Certified bond orders and spin correlations of tetramethyleneethane in the extended Hubbard model

The molecule is C₆H₈, with the SMILES [CH2]C(=C)C([CH2])=C. Its six carbons, numbered in that order, have one π orbital each, and the five bonds are 1–2–3, 4–5, 2–4 and 4–6. The Hamiltonian is H = −t Σ hᵢⱼ + U Σ nᵢ↑nᵢ↓ + V Σ (nᵢ − 1)(nⱼ − 1), where hᵢⱼ = Σσ (c†ᵢσ cⱼσ + h.c.) hops along a bond. Here t = 1, U = 6 and V = 1 on the bonds, so energies are in units of t.

Consider the lowest state of this finite lattice model with six π electrons and total spin S = Sᶻ = 0, or the equal mixture if there are several. We bound its expectation values of eight local operators X, such as h₁₂, n₁↑n₁↓ and S₁·S₂. A bond's order is ⟨hᵢⱼ⟩/2.

Bounds are rounded outwards (lower ones down, upper ones up). Ratios and percentages come from the printed numbers.

The Hückel levels are ±2, ±1 and 0 (twice), so six free electrons leave an open shell, with two in the two orbitals at 0. A Lanczos vector of spin 0 over 400 determinants shows that the lowest singlet has ⟨H⟩ ≤ −2.3431, against −1.8877 for the best determinant found, a correlation energy of 0.4554. So that singlet's ⟨X⟩ lies between the least and greatest values over all moments that obey its ceiling on ⟨H⟩, make ⟨A†B⟩ a positive semidefinite matrix, and have ⟨A†Z⟩ = 0 for Z = Σnᵢ − 6 and the total Sᶻ and S⁺. They are also invariant under spin rotations, particle–hole conjugation and the eight permutations of the atoms that preserve H. A and B run over 1, cᵢσ, nᵢ, nᵢ↑nᵢ↓, cᵢ↑cᵢ↓ and the spins Sᵢ and the families below, together with adjoints, spin-rotated images and i ↔ j.

level | added | moments | ⟨H⟩ ≥ | room under the ceiling | room/correlation energy | seconds for all X
1 | nᵢ↓cᵢ↑ on the 6 atoms | 31 | −3.2843 | 0.9412 | 207% | 0.8
2 | c†c and cc on all 15 pairs (the D, Q and G conditions); Sᶻᵢcⱼ↑ + S⁻ᵢcⱼ↓ on the 5 bonds | 76 | −2.3871 | 0.0440 | 9.7% | 1.3
3 | nᵢcⱼ↑ on the 5 bonds; c†ⱼ↓cᵢ↑cᵢ↓ on the 5 bonds; Sᶻᵢcₖ↑ + S⁻ᵢcₖ↓ on the 6 pairs i, k two bonds apart; the spin-½ parts of c†cc, one factor per atom, on the 6 connected triples | 171 | −2.3454 | 0.0023 | 0.51% | 2.4
4 | stationarity conditions, ⟨[H, A†B]⟩ = 0, true of any eigenstate, for A and B of the form cᵢ↑ or nᵢ↓cᵢ↑ | 173 | −2.3454 | 0.0023 | 0.51% | 2.4

Each end of each interval on ⟨X⟩ has its own verified certificate.

X | level 1 | level 2 | level 3 | level 4 | symmetry-averaged trial state
h₁₂ | [0.45, 1.39] | [0.76, 1.00] | [0.8555, 0.9081] | [0.8701, 0.8909] | 0.8823
h₂₄ | [−0.44, 1.65] | [0.36, 0.86] | [0.5077, 0.6223] | [0.5278, 0.6023] | 0.5612
h₁₂ − h₂₄ | [−1.07, 1.62] | [−0.05, 0.58] | [0.2456, 0.3875] | [0.2682, 0.3629] | 0.3211
n₁↑n₁↓ | [0.007, 0.116] | [0.030, 0.055] | [0.0377, 0.0433] | [0.0396, 0.0410] | 0.0403
n₂↑n₂↓ | [0.02, 0.28] | [0.070, 0.115] | [0.0866, 0.0972] | [0.0909, 0.0930] | 0.0919
S₁·S₂ | [−0.72, 0.72] | [−0.415, −0.323] | [−0.3952, −0.3764] | [−0.3927, −0.3788] | −0.3871
S₁·S₃ | [−0.74, 0.74] | [0.065, 0.220] | [0.2037, 0.2133] | [0.2043, 0.2116] | 0.2110
S₂·S₄ | [−0.71, 0.71] | [−0.30, −0.04] | [−0.192, −0.135] | [−0.191, −0.137] | −0.162

Level 2 proves that the spins on atoms 1 and 3 are ferromagnetically correlated. Level 3 proves that bond 1–2 has a higher order than 2–4. Subtracting level 4's intervals of h₁₂ and h₂₄ would give [0.2678, 0.3631], about the same as bounding the difference itself.

A worse trial state raises the ceiling. At level 3 the interval for h₂₄ then grows like this:

ceiling raised by | room | interval | width/√room
0 | 0.0023 | [0.5077, 0.6223] | 2.4
0.002 | 0.0043 | [0.4867, 0.6440] | 2.4
0.007 | 0.0093 | [0.4501, 0.6820] | 2.4
0.03 | 0.0323 | [0.3537, 0.7850] | 2.4

From the first row to the third, the width goes as the room to the power 0.50, near the ½ expected if the least energy at fixed ⟨X⟩ is quadratic in ⟨X⟩.